14 + 10 unequal charges on the sphere S² with the Riesz repulsion 1/r²

24 classical particles lie on the unit sphere in ℝ³: 14 of kind A with charge q = 1 and 10 of kind B with charge q = 2. A pair at chord distance r has the energy qq′ times 1/r². Enclose the lowest total energy E₀.

Bounds are rounded outwards (lower ones down, upper ones up). Unless stated otherwise, gaps come from the printed bounds.

With t = x·y = 1 − r²/2, two unit charges have f(t) = 1/(2 − 2t). The zonal polynomials of S² are P₁ = t, P₂ = (3t² − 1)/2, P₃ = (5t³ − 3t)/2, P₄ = (35t⁴ − 30t² + 3)/8, … By the addition theorem, Σ_ij z_i z_j P_k(t_ij) ≥ 0 for any weights z.

First take z = q. Then any h = Σ c_k P_k ≤ f with c₁, c₂, … ≥ 0 gives E₀ ≥ [1156c₀ − 54h(1)]/2, as Σq = 34 and Σq² = 54. That is the Delsarte–Yudin problem for M = 578/27 ≈ 21.407 equal particles. If their low multipoles vanished, a particle's partners would have Σ t^j = M⟨t^j⟩ − 1, with the uniform average ⟨t^j⟩, that is −1, 6.1358, −1, 3.2815, −1, 2.0582, … The best h of degree m touches f at the nodes t of their Gauss or Radau rule, with weights w, and proves 27 Σ w f. The table skips some m, and uses the unrounded t and w.
m | t (w) | f(t) | lower bound
1 | −0.049 (20.41) | 0.4766 | 262
2 | −1 (5.06), 0.265 (15.35) | 0.2500, 0.6799 | 315.8
3 | −0.604 (10.05), 0.489 (10.36) | 0.3118, 0.9780 | 358.1
4 | −1 (2.2), −0.341 (10.21), 0.586 (8) | 0.2500, 0.3727, 1.207 | 378.2
5 | −0.797 (5.36), −0.094 (8.74), 0.649 (6.3) | 0.2782, 0.4572, 1.424 | 390.5
7 | −0.925 (2.18), −0.556 (5.63), 0.064 (7.15), 0.677 (5.45) | 0.2598, 0.3213, 0.5342, 1.549 | 395.14

A single h touches f at the same t for all pairs, whatever their charges. Instead give pairs of the kinds a and b their own h_ab = c_ab + Σ G_k[a, b] P_k ≤ f. If the matrices G_k are positive semidefinite, each multipole term T_k = ½ Σ_ij q_i q_j G_k[a_i, a_j] P_k(t_ij) is nonnegative, and E is a constant plus Σ_pairs qq′(f − h_ab) + Σ T_k. A certificate of degree 4, checked in interval arithmetic, is
h_AA = 0.82979 + 1.1892 P₁ + 0.965 P₂ + 0.6358 P₃ + 0.2802 P₄
h_AB = 0.8162 + 1.1021 P₁ + 0.8466 P₂ + 0.5055 P₃ + 0.1947 P₄
h_BB = 0.7965 + 1.0214 P₁ + 0.7428 P₂ + 0.4033 P₃ + 0.1353 P₄
The G_k pass an exact positivity test, with determinants 2.4×10⁻⁵, 7.0×10⁻⁵, 0.00089, 3.0×10⁻⁶. The constant is qq′c_ab for each pair, less ½q² Σ_k G_k[a, a] for each particle:
E₀ ≥ 91 × 0.82979 + 280 × 0.8162 + 180 × 0.7965 − 7 × 3.0702 − 20 × 2.3028 = 379.86949.

Semidefinite programs give the best certificates. The middle columns are the dual optimum's nearest shell with at least 0.05 partners, as t (partners), and are uncertified.
degree | A around A | A around B | B around B | lower bound | seconds
1 | −0.013 (13) | −0.044 (14) | −0.075 (9) | 262 | 0.05
2 | 0.314 (9.14) | 0.272 (11.01) | 0.227 (6.52) | 316.2 | 0.07
4 | 0.653 (5.7) | 0.595 (4.89) | 0.529 (4) | 379.89 | 0.1
6 | 0.763 (3.2) | 0.686 (3.74) | 0.594 (2.84) | 398.54 | 0.2
8 | 0.779 (1.87) | 0.7 (4.55) | 0.594 (1.9) | 400.487 | 0.2
13 | 0.774 (1.71) | 0.704 (4.65) | 0.613 (1.51) | 400.855 | 0.4
22 | 0.773 (1.73) | 0.704 (4.63) | 0.613 (1.52) | 400.860 | 0.9

The best of 800 numerical descents (point group C1) has its nearest pairs in these ranges (up to four in a row).
pairs | t (partners) | energy of all such pairs
A around A | 0.81 to 0.73 (2.43), 0.62 (0.14), 0.56 (0.14), 0.37 to 0.2 (2.86) | 73.377
A around B | 0.73 to 0.67 (3.6), 0.33 to 0.06 (3.7), −0.06 to −0.23 (1.7), −0.35 to −0.7 (3.3) | 213.319
B around B | 0.63 to 0.57 (2.4), 0.17 (0.2), 0.1 to 0.02 (2.2), −0.23 to −0.31 (1) | 114.682
So 400.860 ≤ E₀ ≤ 401.378. Relative to the upper bound, the gap is 1.6% with a single h of degree 7, and with matrices 35% at degree 1, 21% at 2, 5.4% at 4, 0.71% at 6, 0.22% at 8, 0.13% at 13 and 0.13% at 22.

From unrounded values, the last gap comes from f − h on AA pairs (22%), f − h on AB pairs (12%), T₂ (11%), T₈ (9%) and other terms, each no larger (46% in all). In the degree-22 certificate, the top eigenvectors of G₁, G₂, …, times the charges, weight a B 1.76, 1.63, 1.48, 1.29, 1.06, 0.76, 0.36, −0.32 times as much as an A, against the charge ratio 2.